A relativistic kinetic energy with a quadratic-plus-quartic potential in two dimensions

(a) A particle in two dimensions has H = √(p² + M²) + V with M = 1 and V = r⁴/4 + r²/4 (ħ = c = 1). Enclose its lowest energy E₀ with angular momentum ℓ = 1.
(b) As in (a), with V = 2r⁴ + r²/4.
(c) As in (a), with V = 4r⁴ + r²/4.

Bounds are rounded outwards (lower ones down, upper ones up). Gaps and percentages come from the rounded numbers as printed.

(a) Writing ψ = re^(iθ)f(r) makes f a radial function in 4 dimensions, on which |p| acts as it does there. As e^(−t|p|) preserves positivity, Barta's |p| ≥ (|p|φ)/φ holds for φ > 0. On the Poisson kernel b(b² + r²)^(−5/2), and on its integral over b, |p| acts as −∂/∂b. By Cauchy–Schwarz, √(p² + M²) ≥ k|p| + M√(1 − k²) for 0 ≤ k ≤ 1.

φ = (1 + r²)^(−3/2) gives |p| ≥ 3/(1 + r²). With k = 4/5 and U = V + (4/5)(3/(1 + r²)),
  (r² + 1)(U − 5/3) = r⁶/4 + r⁴/2 − 17r²/12 + 11/15 = (1/4)r²(r² − 1)² + (r² − 5/6)² + 7/180 ≥ 0
so E₀ ≥ 5/3 + 3/5 = 34/15 > 2.26.

φ = (9/4 + r²)^(−5/2) gives |p| ≥ (6 − 2r²/3)/(9/4 + r²). With k = 4/5 and U = V + (4/5)((6 − 2r²/3)/(9/4 + r²)),
  (4r² + 9)(U − 89/50) = r⁶ + 13r⁴/4 − 2101r²/300 + 159/50 = r²(r² − 3/4)² + (19/4)(r² − 4/5)² + 41r²/1200 + 7/50 ≥ 0
so E₀ ≥ 89/50 + 3/5 = 119/50 = 2.38.

Upper bound. The state f = e^(−a²r²/2) has ⟨H⟩ ≤ √(2a² + 1) + 3/(2a⁴) + 1/(2a²), by concavity of the root. That is least near a = 1.45, and a = 3/2 gives E₀ ≤ √22/2 + 8/27 + 2/9 = 14/27 + √22/2 < 2.87.

So 2.38 ≤ E₀ ≤ 2.87, a gap of 28% of the height above M + min V (1.77). Numerically (uncertified) E₀ ≈ 2.771. On the same scale the lower bounds 2.26 and 2.38 miss it by 29% and 22%, and the upper by 5.6%.

(b) φ = (4/9 + r²)^(−3/2) gives |p| ≥ 2/(4/9 + r²). With k = 12/13 and U = V + (12/13)(2/(4/9 + r²)),
  (9r² + 4)(U − 103/40) = 18r⁶ + 41r⁴/4 − 887r²/40 + 821/130 = (r² − 1/2)²(18r² + 2063/160) + (2457/160)(r² − 35/78)² ≥ 0
so E₀ ≥ 103/40 + 5/13 = 1539/520 > 2.95.

φ = (1 + r²)^(−5/2) gives |p| ≥ (4 − r²)/(1 + r²). With k = 12/13 and U = V + (12/13)((4 − r²)/(1 + r²)),
  (r² + 1)(U − 11/4) = 2r⁶ + 9r⁴/4 − 89r²/26 + 49/52 = 2r²(r² − 1/2)² + (17/4)(r² − 6/13)² + 25/676 ≥ 0
so E₀ ≥ 11/4 + 5/13 = 163/52 > 3.13.

Upper bound. The state f = e^(−a²r²/2) has ⟨H⟩ ≤ √(2a² + 1) + 12/a⁴ + 1/(2a²), by concavity of the root. That is least near a = 2.08, and a = 2 gives E₀ ≤ 3 + 3/4 + 1/8 = 31/8 < 3.88.

So 3.13 ≤ E₀ ≤ 3.88, a gap of 28% of the height above M + min V (2.71). Numerically (uncertified) E₀ ≈ 3.711. On the same scale the lower bounds 2.95 and 3.13 miss it by 28% and 21%, and the upper by 6.2%.

(c) φ = (1/4 + r²)^(−3/2) gives |p| ≥ (3/2)/(1/4 + r²). With k = 12/13 and U = V + (12/13)((3/2)/(1/4 + r²)),
  (4r² + 1)(U − 17/6) = 16r⁶ + 5r⁴ − 133r²/12 + 211/78 = (r² − 3/8)²(16r² + 16) + (r² − 2/3)² + 5/468 ≥ 0
so E₀ ≥ 17/6 + 5/13 = 251/78 > 3.21.

φ = (9/16 + r²)^(−5/2) gives |p| ≥ (3 − 4r²/3)/(9/16 + r²). With k = 12/13 and U = V + (12/13)((3 − 4r²/3)/(9/16 + r²)),
  (16r² + 9)(U − 49/16) = 64r⁶ + 40r⁴ − 3455r²/52 + 3483/208 = 64r²(r² − 1/2)² + 104(r² − 2/5)² + 197r²/260 + 547/5200 ≥ 0
so E₀ ≥ 49/16 + 5/13 = 717/208 > 3.44.

Upper bound. The state f = e^(−a²r²/2) has ⟨H⟩ ≤ √(2a² + 1) + 24/a⁴ + 1/(2a²), by concavity of the root. That is least near a = 2.37, and a = 5/2 gives E₀ ≤ 3√6/2 + 384/625 + 2/25 = 434/625 + 3√6/2 < 4.37.

So 3.44 ≤ E₀ ≤ 4.37, a gap of 29% of the height above M + min V (3.17). Numerically (uncertified) E₀ ≈ 4.166. On the same scale the lower bounds 3.21 and 3.44 miss it by 30% and 23%, and the upper by 6.4%.